³³Al in the d5/2–s1/2–d3/2 shell model with a surface delta force

³³Al is modelled as five protons outside an inert ²⁸O core, in the finite basis of the orbits 0d5/2, 1s1/2 and 0d3/2 at ε = 0, 3.5 and 6 MeV. They interact only through the surface delta force −4πA δ(Ω₁₂), with all radial integrals set to 1 and A = 0.5 MeV. Bound the ground-state energy E, the lowest of 119 levels.

Bounds are rounded outwards (lower ones down, upper ones up). Gaps come from the printed numbers.

Diagonal elements of the interaction V, in MeV:
d5/2–d5/2, J = 0, 2, 4: −1.50, −0.34, −0.14
d5/2–s1/2, J = 2, 3: −0.60, 0
d5/2–d3/2, J = 1…4: 0, −0.17, 0, −0.57
s1/2–s1/2, J = 0: −0.50
s1/2–d3/2, J = 1, 2: 0, −0.40
d3/2–d3/2, J = 0, 2: −1.00, −0.20
Between J = 0 pairs in d5/2, s1/2, d3/2, V ≈ [−1.50, −0.87, −1.22; −0.87, −0.50, −0.71; −1.22, −0.71, −1.00].

Average over all determinants of (d5/2)⁵. Pair counts times means of the unrounded V are 10·(−0.300) for d5/2–d5/2. With Σε = 0, this centroid, which E can't exceed, is about −3.00.

H is the sum over 10 pairs of V + (ε₁ + ε₂)/4, whose lowest eigenvalues are at least −2.202 (J = 0), −0.851 (J = 2), −0.215 (J = 4) and 0.431 (J = 2). So E ≥ 10·(−2.202) ≥ −22.02. By Sasaki's bound one pair state holds at most (5 − 1)/2 = 2 pairs, so filling the multiplets gives E ≥ 2·(−2.202) + 8·(−0.851) ≥ −11.22.

Minimizing ⟨H⟩ over two-body density matrices that obey necessary conditions gives a lower bound. Coupled to good angular momentum, the matrix has 30 entries. D, Q and G require ⟨O†O⟩ ≥ 0 for O = aa, a†a† and a†a, and T1 and T2 require ⟨O†O + OO†⟩ ≥ 0 for a†a†a† and a†a†a, in blocks labelled by the rank of O. Where a row's optimum clearly violates a block not yet imposed, one is named.
conditions | blocks, largest size | E ≥ | gap | violated eigenvalue | time
D | 5, 5 | −22.02 | 624% | G(1): −2.0 | 9 ms
DQ | 10, 5 | −19.82 | 551% | G(1): −1.5 | 20 ms
DG | 11, 8 | −4.19 | 30% | Q(2): −0.032 | 30 ms
DQG | 16, 8 | −3.92 | 21% | T2(1/2): −0.047 | 30 ms
+T1 | 22, 10 | −3.56 | 9.0% | T2(1/2): −0.0057 | 50 ms
+T2 | 29, 32 | −3.53 | 8.0% | – | 0.1 s
From above, Hartree–Fock (50 ms) gives −3.03 and diagonalization (119 states, 7 ms) gives −3.29. So −3.53 ≤ E ≤ −3.29 MeV, with the lower bound from the +T2 row, whose own certificate isn't printed. Gaps to that upper bound are shares of 3.00 MeV, the depth of V's lowest eigenvalue.

In the trial state, the DQG certificate's squares make up its gap of 0.63 MeV (G 83%, Q 12%, D 5%). Of its 6 G blocks, these matter most. Listed, from unrounded values, are the lowest eigenvalue at the DQ optimum, the MeV lost if the block is dropped, its squares' value in the trial state, and the main transitions in its leading square.
block | eigenvalue | loss | value | transitions
(1) | −1.50 | 0.62 | 0.25 | 55% d3/2→s1/2, 21% s1/2→s1/2, 11% s1/2→d3/2
(2) | −1.50 | 0.11 | 0.10 | 48% d3/2→d5/2, 29% s1/2→d5/2, 14% d3/2→s1/2
(3) | −1.50 | 0.055 | 0.16 | 36% s1/2→d5/2, 34% d3/2→d3/2, 24% d5/2→d5/2

The orbits' occupations (uncertified), and the number of pairs in the fullest J = 0 state, with I the total spin:
optimum | d5/2 | s1/2 | d3/2 | pairs | ⟨I²⟩
DQ | 3.00 | 1.00 | 1.00 | 10.00 | −92.3
DQG | 4.78 | 0.09 | 0.12 | 1.18 | 0.5
+T1 | 4.78 | 0.15 | 0.07 | 0.99 | 5.3
+T2 | 4.77 | 0.15 | 0.07 | 1.00 | 5.1
Hartree–Fock | 4.99 | 0.004 | 0.003 | 0.66 | 8.8
diagonalization | 4.94 | 0.04 | 0.03 | 0.68 | 8.8

Neighbouring nuclei, with the same H, have these two lower bounds and upper bound:
nucleus | DQG | +T2 | E ≤
³¹Na | −2.57 | −1.94 | −1.69
³²Mg | −3.39 | −3.36 | −3.35
³³Al | −3.92 | −3.53 | −3.29
³⁴Si | −4.95 | −4.87 | −4.86
³⁵P | −2.94 | −2.84 | −2.81
Removing a proton from ³³Al changes E by −0.07 to 0.18 MeV. E(³²Mg) + E(³⁴Si) − 2E(³³Al) is between −1.65 and −1.15, so ³³Al lies above its neighbours' mean.